Three different atoms in a one-dimensional trap

Atoms A, B and C of masses 1, 2 and 4 move on a continuous line, each in a harmonic trap with ħ = ω = 1. Pairs repel by gδ(x − x′), with g(AB) = 0.5, g(AC) = 5 and g(BC) = 2. E is the second level of odd parity of the internal motion, without the centre of mass's ½.

Bounds are rounded outwards (lower ones down, upper ones up). Gaps come from the printed numbers.

In mass-scaled coordinates this is a plane oscillator, where a pair of reduced mass μ makes a δ line of strength γ = g√μ: 0.5√(2/3) = 0.40825 for AB, 5√(4/5) = 4.4721 for AC and 2√(4/3) = 2.3094 for BC. Each ordering fills a wedge of angle φ, with cos²φ = (2/3) × (4/5)/1² = 8/15 (43.089°) for BAC, cos²φ = (2/3) × (4/3)/2² = 2/9 (61.874°) for ABC and cos²φ = (4/5) × (4/3)/4² = 1/15 (75.037°) for ACB. Free levels are 2, 2, 4, 4, 4, 4, 6, 6, …, and hard cores on all three pairs give 1 + 180°/61.874° in ABC, so 2 ≤ E ≤ 3.910.

In the free states with (1, 0) and (0, 1) quanta along and across AB, √π V = 0.40825 × [[1, 0], [0, 0]] + 4.4721 × [[8/15, 0.4989], [0.4989, 7/15]] + 2.3094 × [[2/9, −0.4157], [−0.4157, 7/9]] ≈ [[3.307, 1.271], [1.271, 3.883]], with eigenvalues 2.292 and 4.898, so first order estimates 2 + 4.898/√π = 4.763, beyond even the hard-core value.

Weinstein weakens each line by letting it act on only n Hermite modes. With G their free resolvent, each negative eigenvalue of 1/γ + G(ε) is a level lifted above ε. Take ε = 2.99 and the mode x exp(−x²/2), which leaves 1.49 for the motion across. On one line G = Γ(−0.495)/2Γ(0.005) = −0.0089. Between lines whose directions differ by θ, √π G = Σⱼ C(2j, j) 4⁻ʲ cos²ʲ⁻¹θ (cos²θ − 2j sin²θ)/(2j + 2 − ε):
AB and AC, θ = 43.089°: √(8/15) × [−1/0.99 − (1/5)/1.01 − (4/15)/3.01 − (136/675)/5.01 − (448/3375)/7.01 + …], so the whole series gives G = −0.5661
AB and BC, θ = 61.874°: √(2/9) × [−1/0.99 − (2/3)/1.01 − (13/54)/3.01 − (50/729)/5.01 − (35/1944)/7.01 + …], so G = −0.4700
AC and BC, θ = 180° − 75.037°: −√(1/15) × [−1/0.99 − (9/10)/1.01 − (11/120)/3.01 − (83/10800)/5.01 − 0.000600/7.01 + …], so G = 0.2816.
On AB, AC and BC, 1/γ + G = [[2.4495 − 0.0089, −0.5661, −0.4700], [−0.5661, 0.2236 − 0.0089, 0.2816], [−0.4700, 0.2816, 0.4330 − 0.0089]], with eigenvalues −0.0046, 0.387 and 2.70. Of two free levels under 2.99, one can stay, so E ≥ 2.99. At 3.04, [[2.485, −0.551, −0.467], [−0.551, 0.259, 0.281], [−0.467, 0.281, 0.468]] lifts zero of two, too few.

Rayleigh–Ritz with polynomials in each wedge's polar coordinates gives upper bounds. Gaps are relative to the shift from 2, about 1.01.
n | trial functions | lower | upper | gap | time
1 | 6 | 2.99 | 3.35 | 36% | 0.12 s
2 | 18 | 3.0094 | 3.0155 | 0.60% | 0.15 s
4 | 60 | 3.01063 | 3.01083 | 0.020% | 0.19 s
8 | 126 | 3.010784 | 3.010812 | 0.0028% | 0.27 s
16 | 270 | 3.0108066 | 3.0108109 | 0.00043% | 0.51 s
32 | 432 | 3.01081013 | 3.01081087 | 7.3×10⁻⁵% | 1.1 s
So 3.01081013 ≤ E ≤ 3.01081087. Eight modes give 2.981 without AB (whose trial ⟨V⟩ is 0.042), 2.718 without AC (whose trial ⟨V⟩ is 0.194) and 2.931 without BC (whose trial ⟨V⟩ is 0.094).

The same methods enclose the other low levels of this symmetry.
level | free | bounds (lower at n = 8) | all cores hard
lowest | 2 | [2.692984, 2.693006] | 1 + 180°/75.037° ≈ 3.399 in ACB
third | 4 | [4.263164, 4.263168] | 1 + 180°/43.089° ≈ 5.177 in BAC
fourth | 4 | [4.622600, 4.622667] | 3 + 180°/75.037° ≈ 5.399 in ACB
fifth | 4 | [4.951038, 4.951134] | 1 + 360°/75.037° ≈ 5.798 in ACB
sixth | 4 | [5.151076, 5.151078] | 3 + 180°/61.874° ≈ 5.909 in ABC

Scaling all couplings:
g(AB), g(AC), g(BC) | lower at n = 16 | upper
0.05, 0.5, 0.2 | 2.2394883 | 2.2394885
0.25, 2.5, 1 | 2.7549000 | 2.7549020
1, 10, 4 | 3.2008236 | 3.2008304
5, 50, 20 | 3.641082 | 3.641094